The order of the levels of the Hellmann pseudopotential

In the continuum in three dimensions, H = −½∇² + V(r) in atomic units, with V(r) = −1/r + 5e^(−r)/r. A level's label starts with its number of radial nodes plus ℓ + 1. In what order do the lowest levels come, and how short a proof does each step have?

Bounds are rounded outwards (lower ones down, upper ones up), and each staircase's heights away from the curve that it bounds, sometimes with an extra margin. Gaps between levels come from the printed numbers.

At a fixed energy ε, w = √r times the radial function obeys w″ = Qw in the variable ln r, with Q = (ℓ + ½)² + 2r²(V − ε). By Sturm's theorem its zeros count the sector's levels below ε, and raising Q can only remove zeros. So a staircase above Q can prove that one level is below ε, and a staircase below Q that the next is above. The table lists consecutive levels from a validated integration, with the running number of states, not counting spin. It then gives the gap to the next level, between the middles of their intervals and relative to the lower one's binding energy, a separating ε, and the fewest steps found for the two staircases, with at most 60 each and round radii.

level | E between | states | gap | ε | steps
1s | −0.1394 and −0.1393 | 1 | 32% | −0.12 | 10 + 3
2p | −0.09541 and −0.09540 | 4 | 37% | −0.08 | 8 + 6
2s | −0.06034 and −0.06033 | 5 | 11% | −0.057 | 32 + 12
3d | −0.05391 and −0.05390 | 10 | 15% | −0.05 | 14 + 17
3p | −0.04591 and −0.04590 | 13 | 27% | −0.04 | 13 + 11
3s | −0.03330 and −0.03329 | 14 | 6.3% | −0.0318 | 50 + 31
4f | −0.031206 and −0.031205 | 21 | 2.6% | – | none found
4d | −0.030399 and −0.030398 | 26 | 11% | −0.029 | 32 + 25
4p | −0.02699 and −0.02698 | 29 | – | – | –

Two of these pairs of staircases are written out below. On a step of height ±k², let a be k times its length in ln r. Then y = w′/w becomes k(y + k tanh a)/(k + y tanh a) for +k², and k(y − k tan a)/(k + y tan a) for −k². A finite first step starts w at y = k, and the last step adds a zero if it's entered with y < −k. A wall is an infinitely high step, which starts w at zero or ends the count. Each row gives the radius where a step ends, its height (proved in interval arithmetic), a, the new y and the zeros so far. The proof itself uses unrounded a and y.

For 3d < −0.05, Q = 6.25 − 2r + 0.1r² + 10r e^(−r), and a staircase above Q must give at least one zero:
r | height | a | y | zeros
2.75 | 8.39 | – | 2.897 | 0
3.7 | 3.27 | 0.5366 | 2.119 | 0
4.5 | 1.14 | 0.2090 | 1.660 | 0
5.3 | −0.22 | 0.07675 | 1.277 | 0
6.1 | −1.27 | 0.1584 | 0.9285 | 0
7.1 | −2.09 | 0.2195 | 0.5301 | 0
8.1 | −2.85 | 0.2225 | 0.1384 | 0
12 | −3.34 | 0.7183 | −1.368 | 0
13.5 | −2.52 | 0.1870 | −1.994 | 0
15.5 | −0.72 | 0.1172 | −2.895 | 0
18 | 2.66 | 0.2439 | −4.353 | 0
21.5 | 9.48 | 0.5471 | −9.538 | 0
31 | 40.36 | 2.325 | 6.990 | 1
∞ | wall | – | – | 1

For 3p > −0.05, Q = 2.25 − 2r + 0.1r² + 10r e^(−r), and a staircase below Q must give at most one zero:
r | height | a | y | zeros
1.7 | 2.24 | – | 1.497 | 0
2.2 | 0.77 | 0.2262 | 1.226 | 0
2.6 | −0.35 | 0.09883 | 0.9687 | 0
3 | −1.36 | 0.1669 | 0.6775 | 0
3.4 | −2.26 | 0.1882 | 0.3603 | 0
3.9 | −3.24 | 0.2470 | −0.08900 | 0
4.4 | −4.08 | 0.2437 | −0.5977 | 0
5.1 | −5.04 | 0.3314 | −1.508 | 0
6.1 | −6.1 | 0.4422 | −3.767 | 0
13 | −7.75 | 2.106 | 0.2814 | 1
15 | −6.85 | 0.3745 | −0.7171 | 1
16.5 | −5.26 | 0.2186 | −1.318 | 1
18.5 | −3.53 | 0.2150 | −2.041 | 1
20.5 | −0.53 | 0.07473 | −2.652 | 1
23.5 | 3.27 | 0.2470 | −3.434 | 1
29 | 10.47 | 0.6805 | −4.083 | 1
∞ | 28.34 | – | k ≈ 5.324 | 1

For 3p < −0.04, Q = 2.25 − 2r + 0.08r² + 10r e^(−r), and a staircase above Q must give at least two zeros:
r | height | a | y | zeros
2.2 | 4.4 | – | 2.098 | 0
2.95 | 0.7 | 0.2454 | 1.434 | 0
3.7 | −1.4 | 0.2680 | 0.8320 | 0
4.5 | −3.1 | 0.3446 | 0.1710 | 0
5.5 | −4.6 | 0.4304 | −0.7849 | 0
9.6 | −6.1 | 1.376 | 21.83 | 1
15.5 | −9.5 | 1.477 | −0.1421 | 1
18 | −7.8 | 0.4176 | −1.413 | 1
20.5 | −5.1 | 0.2937 | −2.586 | 1
23.5 | −0.5 | 0.09657 | −4.110 | 1
28 | 9 | 0.5256 | −7.844 | 1
40 | 50.3 | 2.530 | 9.141 | 2
∞ | wall | – | – | 2

For 3s > −0.04, Q = 0.25 − 2r + 0.08r² + 10r e^(−r), and a staircase below Q must give at most two zeros:
r | height | a | y | zeros
0.094 | 0.2 | – | 0.4472 | 0
1.45 | 0.9 | 2.596 | 0.9449 | 0
2.05 | −0.9 | 0.3285 | 0.4640 | 0
2.6 | −2.5 | 0.3758 | −0.1432 | 0
3.3 | −4.3 | 0.4944 | −1.310 | 0
4.3 | −6.3 | 0.6644 | −5.539 | 0
8.1 | −10.7 | 2.071 | 0.1075 | 1
19.5 | −12.3 | 3.081 | 0.3201 | 2
23.5 | −8.4 | 0.5408 | −1.332 | 2
28.5 | −2.6 | 0.3110 | −2.519 | 2
∞ | 8.2 | – | k ≈ 2.864 | 2